Temple and Schur bounds for Ni₃Cu₂ as a 5-site fragment of the triangular lattice

Sites 1, 3, 4 are Ni²⁺ (s = 1); sites 2, 5 are Cu²⁺ (s = 1/2). H = Σ J Sᵢ·Sⱼ over 5 bonds (model values, cm⁻¹):
J = 40 on 2–3, 4–5
J = 16 on 1–4
J = 12 on 1–3, 3–4
Bound E(S), the lowest energy of total spin S, and find the ground state's spin.

Bounds are rounded outwards (lower ones down, upper ones up), and the squared elements w and the terms of Schur's sum are rounded up. Errors and differences come from the printed numbers.

With S(…) summing spins, H is H₀ = 40 S₄·S₅ + 16 S₁·S(4,5) + 12 S(1,2,4,5)·S₃ plus V = −16 S₁·S₅ + 28 S₂·S₃ − 12 S₃·S₅. If S(4,5), S(1,4,5) and S(1,2,4,5) have spins a, b and c, H₀ has Kambe's levels ε = 12 a(a+1) + 8 b(b+1) − 6 c(c+1) + 6 S(S+1) − 83. Piece by piece,
  −16 S₁·S₅ ≥ −16×1×(1/2) = −8
  28 S₂·S₃ ≥ −28×(1/2)×(1 + 1) = −28
  −12 S₃·S₅ ≥ −12×1×(1/2) = −6
So V ≥ −8 − 28 − 6 = −42.

By Weyl, a sector's nth level is at least its nth ε − 42; ρ is this bound for n = 2. Its first Kambe state has ⟨H⟩ = η ≥ E, where each bond of V adds J × projection factors × the dot product of the groups it joins. V's squared elements w to other states follow from 6j symbols, and only nonzero ones are listed. Temple gives E ≥ η − Σw/(ρ − η) if η < ρ. The Schur complement gives E ≥ L if L < ρ and Σ w/(ε − 42 − L) ≤ η − L.

S = 0, 4 multiplets: (a, b, c) = (1/2, 1/2, 1) at ε = −80, (1/2, 3/2, 1) at −56, (3/2, 1/2, 1) at −44, (3/2, 3/2, 1) at −20.
  η = −80 − 16×(−1/3)×(−1) + 28×(1/2)×(−2) − 12×(1/18)×(−2) = −112, and ρ = −98.
  To (1/2, 3/2, 1) at −56: w = 12²×2/81 < 3.5556
  To (3/2, 3/2, 1) at −20: w = 12²×10/81 < 17.778
  Temple: E ≥ −112 − 21.3336/14 ≥ −113.524.
  Schur: L = −112.595 works, as 3.5556/14.595 + 17.778/50.595 ≤ 0.24362 + 0.35138 = 0.595 ≤ 0.595.

S = 1, 9 multiplets: (a, b, c) = (1/2, 1/2, 1) at ε = −68, (1/2, 3/2, 2) at −68, (1/2, 1/2, 0) at −56, (1/2, 3/2, 1) at −44, …
  η = −68 − 16×(−1/3)×(−1) + 28×(1/2)×(−1) − 12×(1/18)×(−1) = −260/3, between −86.6667 and −86.6666. The lowest ε is degenerate, so Weyl's E ≥ −110 stands.

Diagonalization certifies −112.2135 ≤ E(0) ≤ −112.2134. Errors from that upper end, relative to η − E ≈ −112 + 112.2134 = 0.2134, with Schur and Ritz keeping the lowest Kambe states exactly:
  Weyl: ≥ −122 (4586%)
  Temple: ≥ −113.524 (614%)
  1 state: ≥ −112.595 (179%), ≤ −112 (100%)
  2 states: ≥ −112.435 (104%), ≤ −112.051 (76%)
  3 states: ≥ −112.437 (105%), ≤ −112.051 (76%)
Schur's bound holds at every size, but need not rise with it.
Second-order perturbation theory, −112 − 3.5556/24 − 17.778/60 ≈ −112.444, is too low by 108% of η − E.

For other spins Weyl gives E(2) ≥ −86 from (1/2, 1/2, 1), E(3) ≥ −50 from (1/2, 3/2, 2), E(4) ≥ 38 from (3/2, 5/2, 3). So S = 0 is lowest, by between −110 + 112.2134 = 2.2134 and −86.6666 + 112.2135 = 25.5469 cm⁻¹.